Casimir bounds for Mn₆Cr as a centred wheel with 6 spokes

Sites 1…6 are Mn²⁺ (s = 5/2); site 7 is Cr³⁺ (s = 3/2). H = Σ J Sᵢ·Sⱼ over 12 bonds (model values, cm⁻¹):
J = 20 on 1–2, 1–6, 2–3, 3–4, 4–5, 5–6
J = 4 on 1–7, 2–7, 3–7, 4–7, 5–7, 6–7
Bound E₀, the lowest of its 186,624 energies, by splitting H into solvable pieces.

Bounds are rounded outwards (lower ones down, upper ones up). Gaps, the slack and its shares come from the printed numbers.

If H is a sum of pieces, E₀ is at least the sum of their lowest eigenvalues. S(A) sums the spins on the sites A, so S(A)² = Σ s(s+1) + 2Σ Sᵢ·Sⱼ. Two such spins of sizes a and b, coupled to c (written a ⊗ b → c), have S(A)·S(B) = [c(c+1) − a(a+1) − b(b+1)]/2. Images are under the 12 symmetries generated by (2 6)(3 5) and (1 2 3 4 5 6).

Minimizing each bond, E₀ ≥ −6×20×(5/2)×(5/2 + 1) − 6×4×(3/2)×(5/2 + 1) = −1176. That would need S₇·S(1…6) = −6×5.25 = −31.5, below its minimum −24.

A star is a site with some of its neighbours. A linear program shares the couplings among stars:
  4 S₁·S(2,6,7) ≥ −4×(5/2)×(13/2 + 1) = −75; likewise S₂·S(1,3,7), S₃·S(2,4,7), S₄·S(3,5,7), S₅·S(4,6,7) and S₆·S(1,5,7)
  6 S₁·S(2,6) ≥ −6×(5/2)×(5 + 1) = −90; likewise S₂·S(1,3), S₃·S(2,4), S₄·S(3,5), S₅·S(4,6) and S₆·S(1,5)
Pairs in several pieces get their full J: 2×6 + 2×4 = 20 on 1–2 (and pairs equivalent by symmetry). So E₀ ≥ −6×75 − 6×90 = −990. No weights do better: ⟨Sᵢ·Sⱼ⟩ = −7.5 on 1–2, 1–6, 2–3, 3–4, 4–5, 5–6; −3.75 on 1–7, 2–7, 3–7, 4–7, 5–7, 6–7 obeys all such inequalities at this energy. But it makes S(1,2,7)² = 21.25 + 2×(−7.5 − 2×3.75) = −8.75, below its minimum 0.75.

Adding triangles:
  9 S₁·S(2,6) ≥ −9×(5/2)×(5 + 1) = −135; likewise S₂·S(1,3), S₃·S(2,4), S₄·S(3,5), S₅·S(4,6) and S₆·S(1,5)
  S(1,2,7)² ≥ (1/2)×(3/2) = 0.75; likewise S(1,6,7)², S(2,3,7)², S(3,4,7)², S(4,5,7)² and S(5,6,7)²
Pairs in several pieces get their full J: 2×9 + 2 = 20 on 1–2; 2×2 = 4 on 1–7 (and pairs equivalent by symmetry). Subtract the squares' s(s+1) terms, 12×8.75 + 6×3.75 = 127.5. So E₀ ≥ −6×135 + 6×0.75 − 127.5 = −933. Bicliques such as S(1,3)·S(2,7) gain nothing.

S(A)², S(B)² and S(A)·S(B) commute, so mixed pieces are solvable too, bonded or not:
  4 S₇·S(1…6) + 5 S(1…6)² is least at 3/2 ⊗ 1 → 1/2: 4×(−2.5) + 5×2 = 0
  −5 S₁·S(3,4,5) + 2 S(3,4,5)² is least at 5/2 ⊗ 5/2 → 5: −5×6.25 + 2×8.75 = −13.75 [6 images]
  S₁·S(2,6) − 2 S(2,6)² is least at 5/2 ⊗ 5 → 5/2: (−15) − 2×30 = −75 [6 images]
Pairs in several pieces get their full J: 10 + 2×4 + 2×1 = 20 on 1–2; 10 + 4 − 4 − 2×5 = 0 on 1–3; 10 − 2×5 = 0 on 1–4 (and pairs equivalent by symmetry). Subtract the squares' s(s+1) terms, 42×8.75 = 367.5. So E₀ ≥ −6×13.75 − 6×75 − 367.5 = −900.

Any state's mean energy bounds E₀ from above. A collinear state with 2, 4, 6 down frustrates 1–7, 3–7, 5–7 and gives −6×125 − 3×15 + 3×15 = −750. In a coupled state Sᵢ acts as gᵢS(A) (projection theorem), with g = 1 at first. Joining A to B adds the energy K times the product S(A)·S(B), where K = Σ J gᵢgⱼ over the bonds between them:
  Align S(2,6) to 5: g = 1/2.
  Align S(3,5) to 5: g = 1/2.
  S₁ with S(2,6), 5/2 ⊗ 5 → 5/2: product (8.75 − 8.75 − 30)/2 = −15, K = 2×20×(1/2) = 20, energy −300; g scales by (8.75 − 15)/8.75 = −5/7 and 12/7.
  S(1,2,6) with S₄, 5/2 ⊗ 5/2 → 5: product (30 − 8.75 − 8.75)/2 = 6.25, K = 0, energy 0; g scales by 1/2 and 1/2.
  S(1,2,4,6) with S(3,5), 5 ⊗ 5 → 0: product (0 − 30 − 30)/2 = −30, K = 2×20×(3/7)×(1/2) + 2×20×(1/2)×(1/2) = 130/7, energy −3900/7.
So E₀ ≤ −300 − 3900/7 = −6000/7, with S = 3/2 carried by S₇.

method | certified E₀ | relative gap to −878.69
12 bonds | ≥ −1176.00 | 34%
+ 81 stars | ≥ −990.00 | 13%
+ 6 triangles | ≥ −933.00 | 6.2%
+ 6 bicliques | ≥ −933.00 | 6.2%
13 pieces as above | ≥ −900.00 | 2.4%
SDP, ⟨O†O⟩ ≥ 0 for O linear in the spins (4 moments, <0.1 s) | ≥ −1052.26 | 20%
SDP, O quadratic (34 moments, <0.1 s) | ≥ −880.69 | 0.23%
collinear | ≤ −750.00 | 15%
coupled | ≤ −857.14 | 2.5%
matrix-product state (80 multiplets kept, S = 3/2, 2 s) | ≤ −878.69 | 0

Uncertified ⟨Sᵢ·Sⱼ⟩, averaged over images, in the matrix-product state (coupled state in brackets): −7.32 (−7.14) on 1–2, 0.00 (0.00) on 1–7. The last split's slack, −878.69 + 900 = 21.31, divides among its pieces by how far their means in that state (from unrounded correlations) exceed their minima:
piece | mean | minimum | share with images
S₁·S(2,6) − 2 S(2,6)² | −73.15 | −75 | 52%
−5 S₁·S(3,4,5) + 2 S(3,4,5)² | −12.05 | −13.75 | 48%
4 S₇·S(1…6) + 5 S(1…6)² | 0 | 0 | 0%